The dipole moment μ_z of 1-cyanonaphthalene from energy bounds alone

1-Cyanonaphthalene, C₁₁H₇N, has the SMILES N#Cc1cccc2ccccc12, whose order numbers its heavy atoms. It is held planar, with these (y, z) in Å: N1 (−1.93, 3.48), C2 (−1.09, 2.67), C3 (−0.06, 1.67), C4 (1.27, 2.06), C5 (2.30, 1.10), C6 (1.99, −0.25), C7 (0.64, −0.69), C8 (0.30, −2.07), C9 (−1.01, −2.48), C10 (−2.05, −1.52), C11 (−1.76, −0.17), C12 (−0.42, 0.28). Hydrogens lie on the outer bisectors, with C–H = 1.09 Å. Ĥ is the Coulomb Hamiltonian of 6 of its 12 valence π electrons (74 electrons in all are frozen) in 8 orbitals: π₄² π₅² π₆² of Hartree–Fock (RHF) in 6-31G, and the lowest 5 of the 6 virtual π combinations closest to the STO-3G space. Its rounded integrals define a finite-basis problem, not the continuum one. Energies are in mEh, with totals counted from E(RHF) = −474.907 Eh. The Fock levels are π₄ −396 (15% each on C11 and C8), π₅ −340, π₆ −305, π₇ 123 (21% on C6), π₈ 189, π₉ 238, π₁₀ 327 and π₁₁ 384 (21% on C2). Percentages are uncertified weights of orbitals on atoms and, below, of vectors in excitations i → a of the RHF determinant (only the largest are listed).

ψ is the lowest of 1176 ¹A′ states (in Cs), and A is the dipole moment μ_z, Σqz over all charges q, about the centre of nuclear charge (in D). Operators are projected on these states. Enclose ⟨A⟩ in ψ from the concavity of the lowest energy of Ĥ + λA, using a sharp floor under the second level and these trial states, found anew at each λ in fixed orbitals: configuration interaction truncated by excitation rank. Bounds are rounded outwards. Widths are taken from the printed bounds; other table entries, intermediate steps and diagnostics use unrounded values.

As exceptions, the worked example's bounds on ⟨A⟩, its δ, each λ* and ratios quoted in the text come from the printed numbers. The Ritz bound U is rounded up, and Temple's L down.

Shell by shell, RHF gives −13.194 (frozen electrons) + 2×0.254 (π₄) + 2×2.780 (π₅) + 2×1.655 (π₆) ≈ −3.82. A's spectrum lies between A₋ = −61.3 and A₊ = 36.1. With ψ as a trial state, the lowest ¹A′ level of Ĥ + λ(A + 3.8) obeys E₀(λ) ≤ E₀(0) + λ(⟨A⟩ + 3.8). So ⟨A⟩ is enclosed by a Ritz bound U ≥ E₀(0) and Temple's L = E − σ²/(β − E) ≤ E₀(±λ), where E and σ are a trial state's mean energy and spread. β is the second level (at λ = 0, 52% π₅ → π₇) rounded down, and is proved by an untimed Cholesky factorization after lifting the lowest state. λ is in mEh per D.

CISDT (466 functions) has U = −47.46. At λ = 5, L = −51.864 − 47.351²/(201 + 51.864) ≈ −60.74, so ⟨A⟩ ≥ −3.8 + (−60.74 + 47.46)/5 ≈ −6.5. At λ = −10, L = −67.314 − 46.331²/(191 + 67.314) ≈ −75.63, so ⟨A⟩ ≤ −3.8 + (−47.46 + 75.63)/10 ≈ −0.9.
λ | E | σ | β | L | ⟨A⟩
−50 | −536.18 | 70.0 | −480 | −623.43 | ≤ 7.8
−20 | −124.22 | 39.1 | 87 | −131.47 | ≤ 0.5
−10 | −67.31 | 46.3 | 191 | −75.63 | ≤ −0.9
−5 | −52.72 | 48.9 | 207 | −61.92 | ≤ −0.9
−2 | −48.43 | 49.4 | 211 | −57.85 | ≤ 1.4
0 | −47.47 | 49.3 | 211 | −56.87 | –
1 | −47.56 | 49.1 | 210 | −56.92 | ≥ −13.3
2 | −48.04 | 48.8 | 209 | −57.31 | ≥ −8.8
5 | −51.86 | 47.4 | 201 | −60.74 | ≥ −6.5
10 | −66.43 | 43.6 | 152 | −75.13 | ≥ −6.6
20 | −129.40 | 37.2 | 4 | −139.78 | ≥ −8.5

Summed over excited states, the uncertified curvature −E₀″(0) is χ = 2×2.90²/281 (86% π₆ → π₇) + 2×3.30²/346 (26% π₅ → π₉) + 2×3.44²/366 (46% π₆ → π₉) + 2×3.73²/372 (32% π₆ → π₈) + … ≈ 0.379. If the uncertainty δ = U − L(0) = 9.41 and χ stayed constant, ±λ would give a width of 2δ/λ + χλ, which is least, 5.3, at λ* = √(18.82/0.379) ≈ 7.0. Of the actual 5.6, rounding aside, about 52% comes from curvature, 39% from the errors of L and the rest from the error of U.

For each trial space, trying round λ in a range set by λ*, the excitation gap and A's spread, and with the width in units of 0.129, the distance from RHF's −3.817 to the uncertified true −3.688:
trial | dimension | ms each | δ | λ* | best λ tried | lower | upper | width
RHF | 1 | <0.1 | 180 | 31 | ±10 | −36 | 22 | 450
CISD | 136 | 2 | 13 | 8.3 | 5, −10 | −7.7 | 0.0 | 60
CISDT | 466 | 18 | 9.4 | 7.0 | 5, −10 | −6.5 | −0.9 | 43
CISDTQ | 901 | 110 | 0.24 | 1.1 | ±1 | −4.12 | −3.26 | 6.7
CISDTQ5 | 1126 | 220 | 0.11 | 0.76 | ±1 | −3.99 | −3.38 | 4.7

From CISDT to CISDTQ5, δ shrinks 85-fold and the width 9.2-fold. Every interval contains the RHF value, −3.817, so the direction of the correlation shift is not decided. ⟨A⟩ is negative, as CISDT is the first to prove. Of the uncertified shift, 0.129, changes of occupation (chiefly π₄ −0.033, π₅ −0.044, π₆ −0.058, π₇ +0.050 and π₈ +0.040) supply −0.167. The other 0.296 is off-diagonal, A_pq times the density matrix, with its largest terms from π₇–π₉ (2×6.12×0.0111 ≈ 0.14), π₆–π₇ (2×3.24×0.0106 ≈ 0.069) and π₉–π₁₀ (2×3.70×0.00776 ≈ 0.057).